How strongly is ²⁴Mg–²⁰Ne bound?

Let ρ = r/(4.7 Å) > 0 be the scaled separation in ²⁴Mg–²⁰Ne, and u = 1/ρ. At rotational quantum number J, in cm⁻¹,

H = −B d²/dρ² + BJ(J + 1)u² + V, B = 0.07001, V = −4.1u⁶ − 81.6u⁸ + 90.8u¹⁰ − 22u¹² + 2.8u¹⁴.

B belongs to the reduced mass 10.9 daltons. V was fitted to counterpoise-corrected CCSD(T) energies in a diffuse triple-zeta basis from 4.2 to 9.6 Å (rms error 1% of the depth), so its coefficients are not the true long-range constants. The rounded numbers define H, whose continuum starts at 0.

Bound the lowest energy E at J = 0, and find the highest J at which H has a negative eigenvalue. All claims are about this model, not about experiment.

Bounds, including the tabulated min U and any figure marked "at least" or "at most", are rounded outwards (lower ones down, upper ones up). The percentages below come from the printed numbers.

V is lowest at u = 0.9945 (r = 4.726 Å), so E ≥ −14.116. The harmonic quantum there is 11.74. For any W(u), H = B(−d/dρ + W)(d/dρ + W) + U at J = 0, with U = V − 0.07001(W² + u² dW/du), so E ≥ min U. The wall 2.8u¹⁴ keeps U bounded below only if W has degree at most 7, with a top coefficient of at most 6.33 in size. With a constant and one power, the bounds and their slack (the distance to the best upper bound below, −8.90742) are:

W | min U | slack/zero-point energy (5.21)
13 − 14u | −13.3 | 84%
13 − 14u² | −12.3 | 65%
12.7 − 15u³ | −11.4 | 48%
12.2 − 15u⁴ | −10.5 | 31%
11.7 − 15u⁵ | −9.63 | 14%
8.1 − 9.9u⁶ | −10.5 | 31%
4 − 4.2u⁷ | −12.3 | 65%

The best of these has U ≈ −9.5837 + 24.5735u⁵ + 1.1508u⁶ − 81.6000u⁸ + 75.0478u¹⁰ − 22.0000u¹² + 2.8000u¹⁴, with minima −9.584 at u = 0 and −9.623 at u = 0.99. Each row below adds the power for which the search found the highest bound (the time is for its last solution alone):

added | W | min U | slack | time
u | 5.6097 + 10.288u − 19.6047u⁵ | −8.920 | 0.24% | 400 ms
u⁷ | 4.7234 + 11.5146u − 20.138u⁵ + 0.1747u⁷ | −8.9156 | 0.16% | 300 ms
u⁴ | 11.279274 − 0.97948u + 23.11847u⁴ − 40.233258u⁵ + 3.08753u⁷ | −8.90774 | 0.0061% | 200 ms

From above, ρ^79 exp(−74.1ρ) has ⟨uⁿ⟩ = 148.2ⁿ(158 − n)!/158!. Its kinetic energy is 2.448 and ⟨V⟩ = −3.074 − 58.537 + 64.010 − 15.657 + 2.067, so E ≤ −8.74. With the same exponential, Ritz's method gives −8.8980 with ρ^78 to ρ^81, −8.90730 with ρ^76 to ρ^85 and −8.90742 with ρ^69 to ρ^98. The dissociation energy of ²⁴Mg–²⁰Ne thus lies in [8.90742, 8.90774] cm⁻¹, at least 63.1% of the well's depth. The harmonic level, min V plus half the quantum or −8.246, is too high by at least 0.66.

Rotation unbinds the pair once 0.07001J(J + 1) + U/u² ≥ 0 everywhere. With W = 0, V/u² ≥ −14.766, which rules out J ≥ 15. With W = 11.337659u + 6.035211u² − 33.70511u³ + 89.21927u⁴ − 114.522319u⁵ + 42.231788u⁶ − 6.291277u⁷,

U/u² ≈ −9.7930 − 10.4259u + 58.0359u² − 138.1380u³ + 62.8641u⁴ + 433.0548u⁵ − 1201.9779u⁶ + 1635.2927u⁷ − 1384.6773u⁸ + 755.7979u⁹ − 247.7477u¹⁰ + 37.2022u¹¹ + 0.0290u¹² ≥ −10.4834,

and 0.07001·12·13 = 10.92156 rules out J ≥ 12. At J = 11, 60 powers of ρ give an energy of at most −1.00. So the last bound rotational level of ²⁴Mg–²⁰Ne has J = 11.

Gaps and ratios use the printed bounds unless stated. Intermediate decimals and uncertified values are each rounded from full precision, but the harmonic level uses the printed min V and quantum. The final lower bound is that of the W with 5 adjustable terms.